The anatomy of a DQG certificate for chlorine peroxide (ClOOCl) with O1–O2 at 2.2 Å, (6e, 6o)

The model geometry is C2, with these bond lengths in Å: Cl1–O1, Cl2–O2 1.78; O1–O2 1.31. Angle: Cl1–O1–O2 112°. Dihedral: Cl1–O1–O2–Cl2 −83°. From there O1–O2 is set to 2.2 Å, the pieces moving rigidly. H is the Coulomb Hamiltonian of 6 electrons in the 6 natural orbitals of a ¹A CASSCF/cc-pVDZ solution, with 22 inner orbitals (11 a, 11 b) kept full. This finite model is defined by its integrals in double precision, and its lower bounds say nothing about the continuum.

Orbitals (C2 labels; main atomic weights):
1 (a): σ(Cl–O); O 2p 56%, Cl 3p 43%
2 (b): σ(Cl–O); O 2p 54%, Cl 3p 45%
3 (a): σ(O1–O2); O 2p 97%
4 (b): σ*(O1–O2); O 2p 96%
5 (b): σ*(Cl–O); Cl 3p 50%, O 2p 42%
6 (a): σ*(Cl–O); Cl 3p 51%, O 2p 40%

The determinant Φ with occupations |222000⟩ lies at −1068.3042 hartree. E is H's lowest singlet eigenvalue, in millihartree (mEh) from there, and −E will be called the correlation energy. Which spin and symmetry blocks of the D, Q and G conditions carry the lower bound, and which squares hold its slack?

Energy bounds are rounded outwards (lower ones down, upper ones up). The gaps and percentages that follow come from the printed numbers, except the channels' shares in Φ and Ψ, which are rounded to add up to 100%.

⟨H⟩ is linear in the one- and two-electron density matrices (the moments), so its minimum under conditions that every state obeys is a lower bound, here certified in interval arithmetic. The minimizing moments are called the optimum. With annihilators a, occupations n = a†a and their total N, ⟨B†B⟩ ≥ 0 for any linear combination B of monomials aa (D), a†a† (Q) or a†a (G). For aaa (T1) or a†aa (T2), the three-electron terms cancel in ⟨B†B + BB†⟩ ≥ 0. T2′ is ⟨B†B + CC†⟩ ≥ 0, where C is of type a†aa and B adds single annihilators to it. The moments are spin-invariant, and obey the sum rules ⟨X(N − 6)⟩ = ⟨XS_z⟩ = 0 for X = 1 or a†a. So the 6 electrons form 6 singlet and 9 triplet pairs, as do the 6 holes. The singlet operators are P(p,q) = (a_p↑a_q↓ + a_q↑a_p↓)/√2, P(p,p) = a_p↑a_p↓ and C(p,q) = (a†_p↑a_q↑ + a†_p↓a_q↓)/√2, and the triplets are represented by R(p,q) = a_p↑a_q↑ and M(p,q) = a†_p↑a_q↓. Each condition thus splits into a singlet and a triplet channel, which are matrices with a row for each operator.

Full CI (92 ¹A functions) gives a state Ψ with the leading weights |222000⟩ 0.641, |220200⟩ 0.256, |112011⟩ 0.028, |110211⟩ 0.013, |121110⟩ 0.0081, |211101⟩ 0.0079 and occupations 1.905, 1.903, 1.416, 0.584, 0.096, 0.096. Ψ proves E ≤ −274.605 and is numerically exact, so a lower bound's gap to that is its own slack. DQG gives E ≥ −283.70 in 0.05 s, a gap of 9.095 mEh, or 3.3% of the correlation energy.

The multipliers found write H − L = Σ w B†B, with L the bound and w ≥ 0 in mEh, up to the sum rules and the spin average. So in Φ the squares add up to −L = 283.7 mEh. These are the largest, with the leading terms of each normalized B (all such details are uncertified).
block | terms of B that annihilate Φ | its other terms | w | ⟨B†B⟩ in Φ | product
G singlet B | 0.42 C(3,4) + 0.41 C(6,5) + 0.41 C(5,6) + … | 0.29 C(4,3) − 0.06 C(5,1) − 0.06 C(6,2) | 1332 | 0.090 | 120
G singlet B | 0.60 C(1,5) + 0.60 C(2,6) + 0.23 C(5,6) + … | −0.16 C(4,3) + 0.13 C(6,2) + 0.13 C(5,1) | 561 | 0.058 | 32.5
G singlet A | 0.63 C(2,5) + 0.63 C(1,6) − 0.25 C(4,4) + … | −0.22 C(3,3) + 0.15 C(5,2) + 0.15 C(6,1) + 0.11 C(2,2) + 0.11 C(1,1) + … | 674 | 0.047 | 31.7
G triplet B | 0.51 M(3,4) − 0.41 M(2,1) − 0.40 M(1,2) + … | −0.32 M(4,3) + … | 289 | 0.11 | 31.8
That is 76% of the sum.

In Ψ they add up to the gap, and the bound would be exact if every B annihilated Ψ. These are the largest there.
block | terms of B that annihilate Φ | its other terms | w | ⟨B†B⟩ in Ψ | product
G triplet B | 0.51 M(3,4) − 0.41 M(2,1) − 0.40 M(1,2) + … | −0.32 M(4,3) + … | 289 | 0.0046 | 1.33
G singlet A | 0.76 C(1,3) + 0.51 C(4,5) − 0.26 C(5,4) + … | 0.05 C(1,1) − 0.05 C(3,3) − 0.03 C(6,3) + … | 37.5 | 0.025 | 0.938
G singlet B | 0.42 C(3,4) + 0.41 C(6,5) + 0.41 C(5,6) + … | 0.29 C(4,3) − 0.06 C(5,1) − 0.06 C(6,2) | 1332 | 0.00064 | 0.852
G singlet B | 0.61 C(4,6) + 0.58 C(2,3) − 0.31 C(3,4) + … | −0.18 C(4,3) + … | 30.5 | 0.021 | 0.641
That is 41% of the sum.

Each channel's share of those two sums, over all its squares before rounding, and the bound without it:
channel | rows | in Φ | in Ψ | E ≥ without it | factor on the gap
D singlet | 21 | 5% | 11% | −287.05 | ×1.37
D triplet | 15 | < 1% | < 1% | −283.71 | ×1.00
Q singlet | 21 | 7% | 11% | −286.32 | ×1.29
Q triplet | 15 | < 1% | 2% | −283.75 | ×1.01
G singlet | 36 | 68% | 50% | −1434 | ×127
G triplet | 36 | 20% | 26% | −290.69 | ×1.77

Without the G singlet, the optimum violates G, for example on orbitals 5, 6 [σ*(Cl–O)]. Take B₁ = a†₅↑a₆↑ and B₂ = a†₆↓a₅↓.
rounded mean of | Ψ | optimum
B₁†B₁ = (1−n₅↑)n₆↑ = n₆↑ − n₅↑n₆↑ | 0.046 | 0.042
B₂†B₂ = n₅↓(1−n₆↓) = n₅↓ − n₅↓n₆↓ | 0.046 | 0.039
B₁†B₂ = a†₆↑a₅↑a†₆↓a₅↓ = a†₆↑a†₆↓a₅↓a₅↑ | 0.021 | −0.268
In the last column the cross term's size exceeds the Cauchy–Schwarz limit √(0.042×0.039) = 0.040. For B = B₁ + B₂, ⟨B†B⟩ = 0.042 + 0.039 − 2×0.268 = −0.455, against 0.134 in Ψ.

Without the G triplet, the optimum violates G, for example on orbitals 1, 2 [σ(Cl–O)] and 3 [σ(O1–O2)]. Take B₁ = a†₁↑a₁↓, B₂ = a†₂↑a₂↓ and B₃ = a†₃↑a₃↓.
rounded mean of | Ψ | optimum
B₁†B₁ = (1−n₁↑)n₁↓ = n₁↓ − n₁↑n₁↓ | 0.025 | 0.019
B₂†B₂ = (1−n₂↑)n₂↓ = n₂↓ − n₂↑n₂↓ | 0.025 | 0.017
B₃†B₃ = (1−n₃↑)n₃↓ = n₃↓ − n₃↑n₃↓ | 0.008 | 0.011
B₁†B₂ = a†₁↓a₁↑a†₂↑a₂↓ = a†₁↓a†₂↑a₂↓a₁↑ | −0.021 | −0.011
B₁†B₃ = a†₁↓a₁↑a†₃↑a₃↓ = a†₁↓a†₃↑a₃↓a₁↑ | −0.004 | −0.013
B₂†B₃ = a†₂↓a₂↑a†₃↑a₃↓ = a†₂↓a†₃↑a₃↓a₂↑ | −0.004 | −0.010
For B = B₁ + B₂ + B₃, the last column gives ⟨B†B⟩ = 0.019 + 0.017 + 0.011 − 2×0.011 − 2×0.013 − 2×0.010 = −0.021, against 0.000 in Ψ.

Without the D singlet, the optimum violates D, for example on orbitals 3 [σ(O1–O2)], 4 [σ*(O1–O2)] and 5, 6 [σ*(Cl–O)]. Take B₁ = a₆↓a₅↑ and B₂ = a₄↓a₃↑.
rounded mean of | Ψ | optimum
B₁†B₁ = n₅↑n₆↓ | 0.023 | 0.017
B₂†B₂ = n₃↑n₄↓ | 0.004 | 0.001
B₁†B₂ = a†₅↑a†₆↓a₄↓a₃↑ | 0.000 | −0.024
In the last column the cross term's size exceeds the Cauchy–Schwarz limit √(0.017×0.001) = 0.004. For B = B₁ + B₂, ⟨B†B⟩ = 0.017 + 0.001 − 2×0.024 = −0.030, against 0.027 in Ψ.

Without the Q singlet, the optimum violates Q, for example on orbitals 1 [σ(Cl–O)], 3 [σ(O1–O2)] and 4 [σ*(O1–O2)]. Take B₁ = a†₄↑a†₄↓, B₂ = a†₃↑a†₃↓ and B₃ = a†₁↑a†₁↓.
rounded mean of | Ψ | optimum
B₁†B₁ = (1−n₄↑)(1−n₄↓) = 1 − n₄↑ − n₄↓ + n₄↑n₄↓ | 0.700 | 0.714
B₂†B₂ = (1−n₃↑)(1−n₃↓) = 1 − n₃↑ − n₃↓ + n₃↑n₃↓ | 0.283 | 0.277
B₃†B₃ = (1−n₁↑)(1−n₁↓) = 1 − n₁↑ − n₁↓ + n₁↑n₁↓ | 0.023 | 0.041
B₁†B₂ = a₄↓a₄↑a†₃↑a†₃↓ = a†₃↑a†₃↓a₄↓a₄↑ | −0.445 | −0.443
B₁†B₃ = a₄↓a₄↑a†₁↑a†₁↓ = a†₁↑a†₁↓a₄↓a₄↑ | −0.005 | −0.048
B₂†B₃ = a₃↓a₃↑a†₁↑a†₁↓ = a†₁↑a†₁↓a₃↓a₃↑ | 0.003 | −0.012
For B = 2B₁ + 3B₂ + 2B₃, the last column gives ⟨B†B⟩ = 4×0.714 + 9×0.277 + 4×0.041 − 12×0.443 − 8×0.048 − 12×0.012 = −0.331, against 0.095 in Ψ.

Dropping a single symmetry block of G gives these lower bounds, and factors on the gap.
symmetry | rows | singlet | triplet
A | 18 | −351.9 (×8.50) | −287.99 (×1.47)
B | 18 | −1434 (×127) | −289.66 (×1.66)

Adding three-index channels to DQG, one at a time:
added | rows | E ≥ | gap closed | seconds
T1 doublet | 70 | −277.71 | 66% | 0.08
T1 quartet | 20 | −283.45 | 2.7% | 0.06
T2′ doublet | 222 | −275.061 | 95% | 0.3
T2′ quartet | 90 | −276.76 | 76% | 0.08
all four | 402 | −275.058 | 95% | 0.4